One qubit and three modes with longitudinal and tilted coupling

With Pauli matrices X, Y, Z and untruncated oscillators a, b and c, in units of a's quantum,
H = 1.5Z + a†a + 2b†b + 1.5c†c + 0.5Z(a + a†) + (0.4X + 0.2Z)(b + b†) + 0.5Z(c + c†).
Bound the ground energy E from below, by sums of squares and by constraints on the ground state's moments.

Bounds are rounded outwards (lower ones down, upper ones up). Gaps and percentages come from the printed numbers, unless stated otherwise.

H is real. A Ritz state with up to 8 quanta gives E ≤ −1.96244081, which is S ≈ 0.462 below the uncoupled level at −1.500. Dropping the squares A†A with A = 0.5Z + a, 2A†A with A = 0.2X + 0.1Z + b and 1.5A†A with A = (1/3)Z + c leaves −31/60 + 1.5Z, so E ≥ −2.0167, a gap of 0.12 S.

Any other squares A†A may be dropped too, if what remains acts on the qubit alone. Letting A combine a, a†, b, b†, c, c† and qubit operators of the same symmetry gives −1.9698, closing 86% of that gap. Further terms in A, the best pair first, with the runners-up in brackets:
Xb and Xb†: −1.9641, 97% closed (in their place, the pair with iYb would reach about −1.9642 and that with iYa −1.9660).
Za and Za†: −1.96329, 98% closed (in their place, the pair with Zc would reach about −1.96347 and that with iYb −1.96376).
Zc and Zc†: −1.96264, 99.6% closed (in their place, the pair with iYb would reach about −1.96316 and that with iYc −1.96327).

Pruned and rounded, such a certificate is H = R + Σ Qᵢⱼvᵢ†vⱼ, with Q positive semidefinite and given by its lower triangle:
v = (X, iY, Z, a, b, b†, c),
Q = [0.775; −0.75, 0.74; 0.017, 0, 0.438; 0, 0, 0.5, 1; 0.283, −0.117, 0.202, 0, 1.981; 0.117, −0.117, −0.002, 0, 0, 0.019; 0, 0, 0.5, 0, 0, 0, 1.5].
Expanding reproduces H's terms with oscillators, here up to adjoints:
Za: 0.5
Xb: 0.283 + 0.117 = 0.4
Zb: 0.202 − 0.002 = 0.2
Zc: 0.5
a†a: 1
b†b: 1.981 + 0.019 = 2
c†c: 1.5
iYb: 0.117 − 0.117 = 0
What remains is R = −1.972, so E ≥ −1.972. This short version closes 82% of the first gap.

Allowing every A that is linear in the oscillators is the same as minimizing ⟨H⟩ over moments of degree 2 with all ⟨A†A⟩ ≥ 0, and gives −1.962470. An eigenstate also has ⟨[H, O]⟩ = 0, which that optimum violates. For example, with shares from unrounded bounds:
[H, Xb] = −0.4 + 0.2iY − 2Xb + 3iYb + i(Yab + Ya†b + Ybc + Yc†b) + 0.4i(Yb² + Yb†b) has the mean 2.5e-4. Imposed alone, it closes under 1% of what is left.
A ground state has ⟨O†[H, O]⟩ ≥ 0 as well, since O cannot lower its energy. The cases that limit the fourth moments are
O = a²: ⟨Za†²a + 2a†²a²⟩ ≤ 0.
O = ab: ⟨0.4Xa†b†a + 0.2Za†b†a + 0.5Za†b†b + 3a†b†ab⟩ ≤ 0.
O = ac: ⟨0.5(Za†c†a + Za†c†c) + 2.5a†c†ac⟩ ≤ 0.
O = b²: ⟨0.8Xb†²b + 0.4Zb†²b + 4b†²b²⟩ ≤ 0.
O = bc: ⟨0.5Zb†c†b + 0.4Xb†c†c + 0.2Zb†c†c + 3.5b†c†bc⟩ ≤ 0.
O = c²: ⟨Zc†²c + 3c†²c²⟩ ≤ 0.

In the table O runs over the products whose commutator fits the degree, and ⟨Oᵢ†[H, Oⱼ]⟩ is a positive matrix.
constraints | moments | lower bound | gap/S | time
degree 2: squares | 59 | −1.962470 | 6.3e-5 | 20 ms
and [H, O] | 59 | −1.962469 | 6.1e-5 | 20 ms
and O†[H, O] | 59 | −1.962469 | 6.1e-5 | 40 ms
degree 4: squares alone | 429 | −1.962470 | 6.3e-5 | 0.4 s
and O†[H, O] for O = a², ab, ac, b², bc, c² | 429 | −1.9624421 | 2.8e-6 | 0.5 s
and [H, O] | 429 | −1.96244161 | 1.7e-6 | 0.4 s
and O†[H, O] | 429 | −1.96244082* | 2.2e-8 | 0.9 s
*Proved, but the solver was too inaccurate to tell whether these constraints give more.
Squares of degree 4 alone gain nothing, as their quartic terms cannot cancel. The solver's residuals are bounded with the ground state's ‖aᵏψ‖ ≤ 0.5ᵏ, ‖bᵏψ‖ ≤ 0.3ᵏ and ‖cᵏψ‖ ≤ (1/3)ᵏ, which follow from taking those powers for O. Maximizing ⟨H⟩ under the last row's constraints gives E ≤ −1.9624408 with no trial state.

With ⟨H⟩ held below the Ritz bound, the sixth row encloses these moments of the equal mixture of ground states:
moment | first row's optimum (uncertified) | proved
⟨Z⟩ | −0.992 | [−0.9918, −0.9916]
⟨Za⟩ | −0.493 | [−0.4930, −0.4929]
⟨Xb⟩ | −0.065 | [−0.0651, −0.0650]
⟨Zb⟩ | −0.103 | [−0.1026, −0.1025]
⟨Zc⟩ | −0.329 | [−0.3290, −0.3289]
⟨a²⟩ | 0.246 | [0.2464, 0.2465]
⟨a†a⟩ | 0.246 | [0.2459, 0.2460]
⟨b†b⟩ | 0.015 | [0.0150, 0.0151]
⟨c†c⟩ | 0.109 | [0.1093, 0.1094]